A one-dimensional cluster A₄B with contact forces

The real line holds four bosons A of mass 3 and one particle B of mass 2. H = Σpᵢ²/2mᵢ + Σgᵢⱼδ(xᵢ − xⱼ) over ten pairs (ħ = 1), where g(AA) = −1 and g(AB) = −3. Is A₄B stable, and where is the bottom E of its spectrum?

Decimal bounds, including those on the margin of stability, are rounded outwards (lower ones down, upper ones up). Percentages come from the printed bounds.

A pair of reduced mass μ has the cusp exp(−κ|x|), with κ = −μg: κ(AA) = 1 × 3/2 = 3/2 and κ(AB) = 3 × 6/5 = 18/5. So A₂ is bound at −½ × 3/2 × 1 = −3/4 and AB is bound at −½ × 18/5 × 3 = −27/5.

Hall–Post: the internal kinetic energy is the sum of the pairs' relative ones with weights (mᵢ + mⱼ)/14, and each weight divides that pair's energy. That gives E ≥ −6 × (3/4)/(3/7) − 4 × (27/5)/(5/14) = −3549/50 = −70.9800.

Barta: E is at least the least Hψ/ψ of any positive ψ. The product ψ of the ten cusps cancels every δ, and decays in each gap at the rate a = Σκ of the pairs spanning it. With vᵢ = −∂ᵢ ln ψ/mᵢ, the three orderings up to reflection have
ordering | a | v | Hψ/ψ = −Σ½mv² | probability
AAAAB | 81/10, 66/5, 153/10, 72/5 | −27/10, −17/10, −7/10, 3/10, 36/5 | −2187/200 − 867/200 − 147/200 − 27/200 − 1296/25 = −3399/50 | 99/377
AAABA | 81/10, 66/5, 153/10, 81/10 | −27/10, −17/10, −7/10, 18/5, 27/10 | −2187/200 − 867/200 − 147/200 − 324/25 − 2187/200 = −399/10 | 176/377
AABAA | 81/10, 66/5, 66/5, 81/10 | −27/10, −17/10, 0, 17/10, 27/10 | −2187/200 − 867/200 − 867/200 − 2187/200 = −1527/50 | 102/377
The least value, in AAAAB, proves E ≥ −3399/50 = −67.9800. The probabilities go as 1/Πa, halved for AABAA with no separate mirror image, and averaging gives E ≤ −2595/58 ≤ −44.7413.

The v need not be a gradient. Squaring ∂ᵢ + mᵢvᵢ proves E ≥ −max Σ½mv² whenever the separation speeds of two neighbours, before and after their exchange, add up to at least −2g: 2 for AA and 6 for AB. The optimum rounds to this, with v reversed and negated in mirror images.
ordering | v | Σ½mv²
AAAAB | −2.47, −1.47, −0.47, 0.53, 5.79 | 46.6695
AAABA | −2.86, −1.86, −0.86, 2.89, 3.63 | 46.68565
AABAA | −3.25, −2.25, 0, 2.25, 3.25 | 46.875
In AAABA, for instance, AA has 2 × 1 = 2, AB has 3.75 + 2.25 = 6 with AABAA and BA has 0.74 + 5.26 = 6 with AAAAB. Hence E ≥ −46.875.

For an upper bound, let the rate in a gap depend freely on the two groups that it separates: a = 9 for A–A₃B, 12.4 for B–A₄, 14.2 for A₂–A₂B and 15.3 for AB–A₃.
ordering | probability | v | Σ½mv² | contacts Σga
AAAAB | 0.3205 | −3, −26/15, −11/30, 29/30, 6.2 | 58.05 | −9 − 14.2 − 15.3 − 37.2 = −75.7
AAABA | 0.4416 | −3, −26/15, −11/30, 3.15, 3 | 41.63 | −9 − 14.2 − 45.9 − 27 = −96.1
AABAA | 0.2379 | −3, −26/15, 0, 26/15, 3 | 36.01 | −9 − 42.6 − 42.6 − 9 = −103.2
The unrounded entries give E ≤ −45.6937, and sums of 3, 8 and 24 such functions, with identical particles told apart and then symmetrized, give −45.9288, −45.9974 and −46.0251 (10 s).

Against E ≤ −46.0251, relative gaps are 54% for Hall–Post, 48% for Barta and 1.5% for the unrounded v, whose bound is −46.7186 (9 ms). Uncertified, the optimum's multipliers (and the trial state) give probability 0.409 (0.431) to AAABA, 0.384 (0.341) to AAAAB and 0.207 (0.228) to AABAA, while ⟨δ⟩ is 4.29 (4.42) for AA and 5.64 (5.45) for AB.

The same bound on the fragments gives thresholds of at least −28.1267 for A + A₃B, at least −15.3356 for A₂ + A₂B, −42/5 for AB + A₃ and −15/2 for B + A₄. So A₄B is stable, by at least 17.8984, or about 39% of |E|.